Interstitial ordering on the hexagonal lattice of chains, with V₁, V₂ and W

The infinite hexagonal lattice of chains consists of the integer points (x, y, z), with metric R² = 3x² + 3xy + 3y² + 2z². Each site has an occupation n = 0 or 1, and H = Σ V nᵢnⱼ + Σ W nᵢnⱼnₖ, counting each pair once, with couplings labelled by symmetry class. The particles model guest atoms in the octahedral holes of an hcp metal, ignoring any lower symmetry of the host. W acts on every image of the right triangle (0,0,0), (1,0,0), (0,0,1) (12 per site).

class | R² | example | pairs per site
1 | 2 | (0,0,0) to (0,0,1) | 1
2 | 3 | (0,0,0) to (1,0,0) | 3

Bound the least energy per site E₀ at each filling θ from 0 to 1, for (V₁, V₂, W) = (−12, 5, −1), (6, 3, 1), (−20, 5, 2), (5, −2, 1) and (−3, 3, 1).

With spatial averages θ = ⟨n⟩, P = ⟨nᵢnⱼ⟩ and T = ⟨nᵢnⱼnₖ⟩, the energy per site is E = V₁P₁ + 3V₂P₂ + 12WT. An inequality that holds in every state of a small cluster can be averaged over all the cluster's symmetry images. That makes it a linear constraint on these moments in any configuration, periodic or not. Below, a, b, c, … are the values on a cluster's sites, in order, and brackets give the classes of their pairs. Coexisting domains of two structures attain the chord between their points (θ, E). Kanamori's method proves a chord to be E₀ by writing E minus the chord as a sum of nonnegative terms.

For (−12, 5, −1), E = −12P₁ + 15P₂ − 12T. A search of periodic cells suggests these structures, with moments (θ, P₁, P₂, T):
I: the empty lattice; (0, 0, 0, 0); E = 0
II: particles only where x − y ≡ 0 mod 3 (3-site cell); (1/3, 1/3, 0, 0); E = −4
III: vacancies only where x − y ≡ 0 mod 3 (3-site cell); (2/3, 2/3, 1/3, 1/3); E = −7
IV: the full lattice; (1, 1, 1, 1); E = −9

On the right triangle a (0,0,0), b (1,0,0), c (0,0,1) [ab in class 2; abc in T], L₁ = ⟨ab(1−c)⟩ = P₂ − T ≥ 0.
On the right triangle a (0,0,0), b (1,0,0), c (0,0,1) [ac in class 1; ab in 2; abc in T], L₂ = ⟨a(1−b)(1−c)⟩ = θ − P₁ − P₂ + T ≥ 0.
Chord I–II is exact, as E + 12θ = 24L₁ + 12L₂ + 3P₂ ≥ 0.
On (0,0,0), (1,0,0), (0,1,0) [all pairs in class 2], the integer N = a+b+c has ⟨N⟩ = 3θ and ⟨N²⟩ = 3θ + 6P₂, so (N−1)(N−2) ≥ 0 gives L₃ = 1 − 3θ + 3P₂ ≥ 0.
Chord II–III is exact, as E − (−9θ − 1) = 24L₁ + 12L₂ + L₃ ≥ 0.
On (0,0,0), (1,0,0) [in class 2], L₄ = ⟨(1−a)(1−b)⟩ = 1 − 2θ + P₂ ≥ 0.
Chord III–IV is exact, as E − (−6θ − 3) = 24L₁ + 12L₂ + 3L₄ ≥ 0.

So at chemical potential μ the ground state has θ = 1/3 for −12 < μ < −9 and θ = 2/3 for −9 < μ < −6. A linear program at fixed θ also bounds E₀, starting from the range that the one-site moment leaves each term alone (Fréchet's inequalities). The table gives its bound at the θ of II and III as larger clusters are admitted, and the worst gap there, relative to the 43/9 by which III beats a random arrangement with the same θ, which has E = −20/9.

θ | 1/3 | 2/3 | gap
each term alone (Fréchet) | −8 | −11 | 84%
plus L on ≤ 3 sites | −4 | −7 | 0

For (6, 3, 1), E = 6P₁ + 9P₂ + 12T. The candidates are:
I: θ = 0, E = 0
V: particles only where x − y − z ≡ 0 mod 3 (3-site cell); (1/3, 0, 0, 0); E = 0
VI: particles only where y + z ≡ 0 mod 2 (2-site cell); (1/2, 0, 1/6, 0); E = 3/2
VII: vacancies only where x − y − z ≡ 0 mod 3 (3-site cell); (2/3, 1/3, 1/3, 1/6); E = 7
VIII: vacancies only where 2x − 2y + 3z ≡ 0 mod 6 (6-site cell); (5/6, 2/3, 2/3, 1/2); E = 16
IV: θ = 1, E = 27

Chord I–V is exact, as E = 6P₁ + 9P₂ + 12T ≥ 0.
Chord V–VI is exact, as E − (9θ − 3) = 3L₃ + 6P₁ + 12T ≥ 0.
On (0,0,0), (0,0,1) [in class 1], L₅ = ⟨(1−a)(1−b)⟩ = 1 − 2θ + P₁ ≥ 0.
On the rectangle a (0,0,0), b (1,0,0), c (0,0,1), d (1,0,1), add these lines, whose means follow the arrows:
  −(a + b + c + d) → −4θ
  abc + abd + acd + bcd → 4T
Over 2⁴ states the least sum is −2, so L₆ = 1 − 2θ + 2T ≥ 0.
Chord VI–VII is exact, as E − (33θ − 15) = 3L₃ + 6L₅ + 6L₆ ≥ 0.
On a (0,0,0), b (1,0,0), c (0,1,0), d (0,0,1), e (1,0,1), f (0,1,1), add:
  −2(a + b + c + d + e + f) → −12θ
  −2(ad + be + cf) → −6P₁
  abd + abe + acd + acf + ade + adf + bce + bcf + bde + bef + cdf + cef → 12T
Over 2⁶ states the least sum is −8, so L₇ = 4 − 6θ − 3P₁ + 6T ≥ 0.
Chord VII–VIII is exact, as E − (54θ − 29) = 9L₄ + 12L₅ + 2L₇ ≥ 0.
Chord VIII–IV is exact, as E − (66θ − 39) = 12L₂ + 21L₄ + 18L₅ ≥ 0.
So θ = 1/3 for 0 < μ < 9, θ = 1/2 for 9 < μ < 33, θ = 2/3 for 33 < μ < 54 and θ = 5/6 for 54 < μ < 66. At θ = 1/2 the linear program's bound, with Fréchet's inequalities always kept, drops from 3/2 to 0 without L₃. No other single L matters there.

For (−20, 5, 2), E = −20P₁ + 15P₂ + 24T. The candidates are:
I: θ = 0, E = 0
II: θ = 1/3, E = −20/3
III: θ = 2/3, E = −1/3
VIII: θ = 5/6, E = 26/3
IV: θ = 1, E = 19

Chord I–II is exact, as E + 20θ = 20L₂ + 35P₂ + 4T ≥ 0.
On the tetrahedron a (0,0,0), b (1,0,0), c (0,1,0), d (0,0,1) [ad in 1; bc in 2; abd, acd in T], L₈ = ⟨abcd + a(1−b)(1−c)(1−d) + (1−a)(1−b)(1−c)⟩ = 1 − 2θ − P₁ + P₂ + 2T ≥ 0.
Chord II–III is exact, as E − (19θ − 13) = 16L₂ + 9L₃ + 4L₈ ≥ 0.
Chord III–VIII is exact, as E − (54θ − 109/3) = 16L₂ + 31L₄ + (4/3)L₇ ≥ 0.
Chord VIII–IV is exact, as E − (62θ − 43) = 24L₂ + 39L₄ + 4L₅ ≥ 0.
So θ = 1/3 for −20 < μ < 19, θ = 2/3 for 19 < μ < 54 and θ = 5/6 for 54 < μ < 62.

For (5, −2, 1), E = 5P₁ − 6P₂ + 12T. The candidates are:
I: θ = 0, E = 0
IX: particles only where z ≡ 0 mod 2 (2-site cell); (1/2, 0, 1/2, 0); E = −3
X: vacancies only where 2x − 2y + 3z ≡ 0, 2 mod 6 (6-site cell); (2/3, 1/3, 1/2, 1/6); E = 2/3
VIII: θ = 5/6, E = 16/3
IV: θ = 1, E = 11

Chord I–IX is exact, as E + 6θ = 6L₂ + 11P₁ + 6T ≥ 0.
Chord IX–X is exact, as E − (22θ − 14) = 6L₂ + 11L₅ + 3L₆ ≥ 0.
Chord X–VIII is exact, as E − (28θ − 18) = 6L₂ + 14L₅ + L₇ ≥ 0.
Chord VIII–IV is exact, as E − (34θ − 23) = 12L₂ + 6L₄ + 17L₅ ≥ 0.
So θ = 1/2 for −6 < μ < 22, θ = 2/3 for 22 < μ < 28 and θ = 5/6 for 28 < μ < 34.

For (−3, 3, 1), E = −3P₁ + 9P₂ + 12T. The candidates are:
I: θ = 0, E = 0
II: θ = 1/3, E = −1
VII: θ = 2/3, E = 4
VIII: θ = 5/6, E = 10
IV: θ = 1, E = 18

Chord I–II is exact, as E + 3θ = 3L₂ + 12P₂ + 9T ≥ 0.
On the sites of L₇, add:
  −(a + b + c + d + e + f) → −6θ
  −(ad + be + cf) → −3P₁
  abd + abe + acd + acf + ade + adf + bce + bcf + bde + bef + cdf + cef → 12T
Over 2⁶ states the least sum is −3, so L₉ = 1 − 2θ − P₁ + 4T ≥ 0.
Chord II–VII is exact, as E − (15θ − 6) = 3L₃ + 3L₉ ≥ 0.
Chord VII–VIII is exact, as E − (36θ − 20) = 9L₄ + 3L₅ + 2L₇ ≥ 0.
Chord VIII–IV is exact, as E − (48θ − 30) = 12L₂ + 21L₄ + 9L₅ ≥ 0.
So θ = 1/3 for −3 < μ < 15, θ = 2/3 for 15 < μ < 36 and θ = 5/6 for 36 < μ < 48.

The searches whose results were kept took 1 s.